The hyperfine ground state of a quantum dot with 198 nuclei

A spin 1/2, S₁, has H = Σ A S₁·I (model values, MHz) with 12 × ¹¹⁵In (I = 9/2, A = 40), 12 × ⁷⁵As (I = 3/2, A = 12), 24 × ⁷⁵As (I = 3/2, A = 6), 50 × ¹¹⁵In (I = 9/2, A = 4) and 100 × ⁷⁵As (I = 3/2, A = 1). Bound the lowest energy E₀.

Bounds are rounded outwards (lower ones down, upper ones up), term by term in the sums for δ and for the coupled state. Errors come from the printed bounds.

E₀ is at least the sum of the minima of H's parts, and for spins a ≤ b a dot product lies between −a(b+1) and ab. Nucleus by nucleus, E₀ ≥ −12×40×(1/2)×(9/2 + 1) − 12×12×(1/2)×(3/2 + 1) − 24×6×(1/2)×(3/2 + 1) − 50×4×(1/2)×(9/2 + 1) − 100×1×(1/2)×(3/2 + 1) = −2355.

Call the groups' total spins S₂ to S₆. A star of bonds has no sign problem, so by Perron–Frobenius the ground state has each at its largest size, K = 12×9/2 = 54 for S₂, 12×3/2 = 18 for S₃, 24×3/2 = 36 for S₄, 50×9/2 = 225 for S₅ and 100×3/2 = 150 for S₆. Lieb–Mattis gives its total spin, S = |54 + 18 + 36 + 225 + 150 − 1/2| = 965/2. The collinear state gives E₀ ≤ −(1/2)×(40×54 + 12×18 + 6×36 + 4×225 + 1×150) = −1821, and group by group E₀ ≥ −40×(1/2)×(54 + 1) − 12×(1/2)×(18 + 1) − 6×(1/2)×(36 + 1) − 4×(1/2)×(225 + 1) − 1×(1/2)×(150 + 1) = −1852.5.

Slice the couplings into nested layers, each with one coupling to a sum of spins S(…):
  28 S₁·S₂ ≥ −28×(1/2)×(54 + 1) = −770
  6 S₁·S(2,3) ≥ −6×(1/2)×(72 + 1) = −219
  2 S₁·S(2,3,4) ≥ −2×(1/2)×(108 + 1) = −109
  3 S₁·S(2,3,4,5) ≥ −3×(1/2)×(333 + 1) = −501
  S₁·S(2…6) ≥ −1×(1/2)×(483 + 1) = −242
So E₀ ≥ −1841.

For spin 1/2 and A > 0 the ground state has every group up and the central spin down, mixed with single flip-flops. Its energy is −ΣAK/2 − δ, where the secular equation reads δ = Σ A²K/(2ΣAK + 2δ − A). Here 2ΣAK = 7284 and A²K = 40²×54 = 86400, 12²×18 = 2592, 6²×36 = 1296, 4²×225 = 3600, 1²×150 = 150. The right side falls with δ, so upper and lower bounds alternate, starting from half the largest A:
  δ ≤ 20 gives δ ≥ 86400/7284 + 2592/7312 + 1296/7318 + 3600/7320 + 150/7323 ≥ 11.86 + 0.35 + 0.17 + 0.49 + 0.02 = 12.89
  δ ≥ 12.89 gives δ ≤ 86400/7269.78 + 2592/7297.78 + 1296/7303.78 + 3600/7305.78 + 150/7308.78 ≤ 11.89 + 0.36 + 0.18 + 0.5 + 0.03 = 12.96
So E₀ ≥ −(7284/4 + 12.96) = −1833.96, and E₀ ≤ −1833.89.

From above, couple spins of sizes a and b to c (a ⊗ b → c), step by step. In a coupled state Sᵢ acts as gᵢS(X) (projection theorem), with g = 1 at first. Joining X to Y adds the energy G times the product S(X)·S(Y), where G = Σ A gᵢgⱼ over the bonds between them:
  Align S(2,3) to 72: g = 1/4 for spin 18 and 3/4 for spin 54.
  Align S(4,5,6) to 411: g = 12/137 for spin 36, 50/137 for spin 150 and 75/137 for spin 225.
  S₁ with S(2,3), 1/2 ⊗ 72 → 143/2: product (5183.75 − 0.75 − 5256)/2 = −36.5, G = 40×(3/4) + 12×(1/4) = 33, energy −1204.5; g scales by (0.75 − 36.5)/5183.75 = −1/145 and 146/145.
  S(1,2,3) with S(4,5,6), 143/2 ⊗ 411 → 965/2: product (233288.75 − 5183.75 − 169332)/2 = 29386.5, G = 6×(−1/145)×(12/137) + 4×(−1/145)×(75/137) + 1×(−1/145)×(50/137) < −0.021243, energy < −624.2.
So E₀ ≤ −1204.5 − 624.2 = −1828.7, with S = 965/2.

Diagonalizing 6 states certifies −1833.931 ≤ E₀ ≤ −1833.930 MHz. Measured from the upper end, and relative to the 12.93 that it gains below the collinear state, the errors are 4030% for nuclei, 144% for groups, 55% for layers, 0.23% for δ's lower bound on E₀ and 40% for the coupled state. At total Sᶻ = 965/2, ⟨Sᶻ⟩ ≈ −0.496 for S₁, 53.997 for S₂, 18.000 for S₃, 36.000 for S₄, 225.000 for S₅ and 150.000 for S₆, which add up to it apart from rounding.